Lower bounds from smaller clusters, for p p K⁻ π⁻

Four point charges move in continuous three-dimensional space, with H = Σ pᵢ²/2mᵢ + Σᵢ<ⱼ qᵢqⱼ/rᵢⱼ and ħ = 1. Particles 1 to 4 are p, p, K⁻, π⁻, with charges +1, +1, −1, −1 and masses 8.88, 8.88, 4.672, 1.321 in muon masses, so that energies are in muonic hartree. Only Coulomb forces act, and nothing decays. E is the bottom of the spectrum, at zero total momentum, with identical particles symmetric in space. Labels such as 13 name groups of particles. Bound E by splitting H.

Bounds are rounded outwards (lower ones down, upper ones up). Gaps, and percentages of them, come from the printed numbers.

If H is split into pieces, E is at least the sum of their ground energies. An attraction −g/r with kinetic energy νk²/2, where the momentum k is conjugate to the separation, has the ground energy −g²/(2ν). An isolated pair has ν = 1/mᵢ + 1/mⱼ:
attracting pairs | g | ν | energy alone
13, 23 | 1 | 1/8.88 + 1/4.672 | −1.531
14, 24 | 1 | 1/8.88 + 1/1.321 | −0.5750

Drop the repulsions (12, 34) and divide each particle's kinetic energy equally among its attractions. Rounded down, the pairs get ν₁₃ = ν₂₃ = 0.1633; ν₁₄ = ν₂₄ = 0.4348, so E ≥ −½[2 × 1/0.1633 + 2 × 1/0.4348] ≥ −8.4237. Better, particle 1 gives all to 13; 2 gives all to 23; 3 gives 0.5 to 13 and 0.5 to 23; 4 gives 0.5 to 14 and 0.5 to 24. Then ν₁₃ = ν₂₃ = 0.2196; ν₁₄ = ν₂₄ = 0.3785, and E ≥ −½[2 × 1/0.2196 + 2 × 1/0.3785] ≥ −7.1958.

At zero total momentum p₁ can be eliminated, and any combination Σcₙpₙ with cⱼ − cᵢ = 1 (and c₁ = 0) is conjugate to the separation of i and j. A semidefinite program picks
k₁₃ = 0.594p₂ + p₃ + 0.382p₄, ν₁₃ = 0.272
k₁₄ = 0.183p₂ + 0.118p₃ + p₄, ν₁₄ = 0.49
k₂₃ = −0.594p₂ + 0.406p₃ − 0.211p₄, ν₂₃ = 0.272
k₂₄ = −0.183p₂ − 0.065p₃ + 0.817p₄, ν₂₄ = 0.49
To three decimals, Σνk² is 0.225p₂² + 0.326p₃² + 0.869p₄² + 0.225p₂·p₃ + 0.224p₂·p₄ + 0.225p₃·p₄, and twice the kinetic energy is 0.225p₂² + 0.327p₃² + 0.87p₄² + 0.225p₂·p₃ + 0.225p₂·p₄ + 0.225p₃·p₄. Unrounded, the latter minus the former is positive semidefinite. So E ≥ −½[2 × 1/0.272 + 2 × 1/0.49] ≥ −5.7173.

A triple can also keep part of a repulsion. Each takes a positive part of the kinetic form, which fixes its three ν (rounded here, with their shares of the isolated values; the rest of each is spent in triples that lack that pair). Its energy is at least inf (hφ)/φ for its Hamiltonian h and any φ > 0 (Barta). Here log φ is a polynomial of 255 terms in compactified distances, and Bernstein expansions verify the infimum. With optimized shares:
134 (and likewise 234): potential −0.33/r₁₃ − 0.58/r₁₄ + 0.5/r₃₄, with ν₁₃ = 0.1132 (35%), ν₁₄ = 0.3218 (37%), ν₃₄ = 0.1070 (11%). Its pair 14 alone would have −0.5227, and the triple is above −0.52631.
123: potential −0.67/r₁₃ − 0.67/r₂₃ + 0.78/r₁₂, with ν₁₃ = 0.2108 (65%), ν₂₃ = 0.2108 (65%), ν₁₂ = 0.0212 (9.4%). Its pair 13 alone would have −1.065, and the triple is above −1.07451.
124: potential −0.42/r₁₄ − 0.42/r₂₄ + 0.22/r₁₂, with ν₁₄ = 0.4438 (51%), ν₂₄ = 0.4438 (51%), ν₁₂ = 0.0010 (0.44%). Its pair 14 alone would have −0.1987, and the triple is above −0.36374.
So E ≥ −2 × 0.52631 − 1.07451 − 0.36374 ≥ −2.4909.

Alternatively, keep all six forces. At each distance R of its nuclei, a hydrogen molecule's electrons lie above the clamped curve W(R), which includes 1/R and is bounded below separately. Let −ε(s) be the resulting lower bound on the nuclear motion sk²/2 + W, so that ε(0) = 1.1746. Let 3 and 4 play the molecule's electrons, with an inverse mass of at least a = 0.214, and keep only the relative motion of 1 and 2, whose inverse masses, rounded down, add up to ν = 0.2252. Scaling gives s = ν/a ≥ 1, and E ≥ −ε/a = −1.0118/0.214 ≥ −4.7281. Better, give a share θ of the whole potential to this molecule, with a = 0.214, and the rest to a second, of opposite charges, in which 1 and 2 play the electrons, with inverse mass b = 0.1083. What is left lets the nuclei vibrate with s = (0.2252 − 2b)/a ≥ 0.04 and (0.971 − 2a)/b ≥ 5. So E ≥ −1.1181θ²/a − 1.0118(1 − θ)²/b, whose maximum, near θ = 0.641, is at least −3.3509. The value ε = 1.0118 isn't set by the well, but is all that is proved about W beyond R = 170.

From above, 200 correlated Gaussians give E ≤ −2.2022, in ball arithmetic. Relative to that energy:
pieces | E ≥ | gap | seconds
pairs, equal shares | −8.4237 | 283% | –
pairs, tuned shares | −7.1958 | 227% | –
pairs, mixed momenta | −5.7173 | 160% | 0.05
triples | −2.4909 | 13% | 83
one hydrogen molecule | −4.7281 | 115% | –
two hydrogen molecules | −3.3509 | 52% | –
Thus −2.4909 ≤ E ≤ −2.2022, from the row for triples. Triples close 92% of the gap that pairs leave.

The rest is uncertified. The triples' own trial energies add up to −2.4698, so up to about 7.3% of their gap comes from bounding them, and the rest from the splitting. With the repulsions dropped, the best triples would give about −5.53. In the Gaussian state the repulsion is 1.09 (12) and 0.817 (34), or 54% of the pairs' gap of 3.5151. Each triple's mean in that state exceeds its bound. The last column is the loss, relative to |E|, of the best splitting without that triple and its copies.
triple | mean | excess, over all copies | loss without it
134 (×2) | −0.43902 | 0.17458 | 41%
123 | −1.02778 | 0.04673 | 56%
124 | −0.29639 | 0.06735 | 10%

The relaxations' optimal ⟨1/r⟩, beside the Gaussian state's:
pairs | coupling | pairs' optimum | triples' optimum | Gaussians
12 | +1 | dropped | 0.82 | 1.09
13, 23 | −1 | 3.68 | 2.1 | 2.16
14, 24 | −1 | 2.04 | 1.1 | 0.996
34 | +1 | dropped | 0.51 | 0.817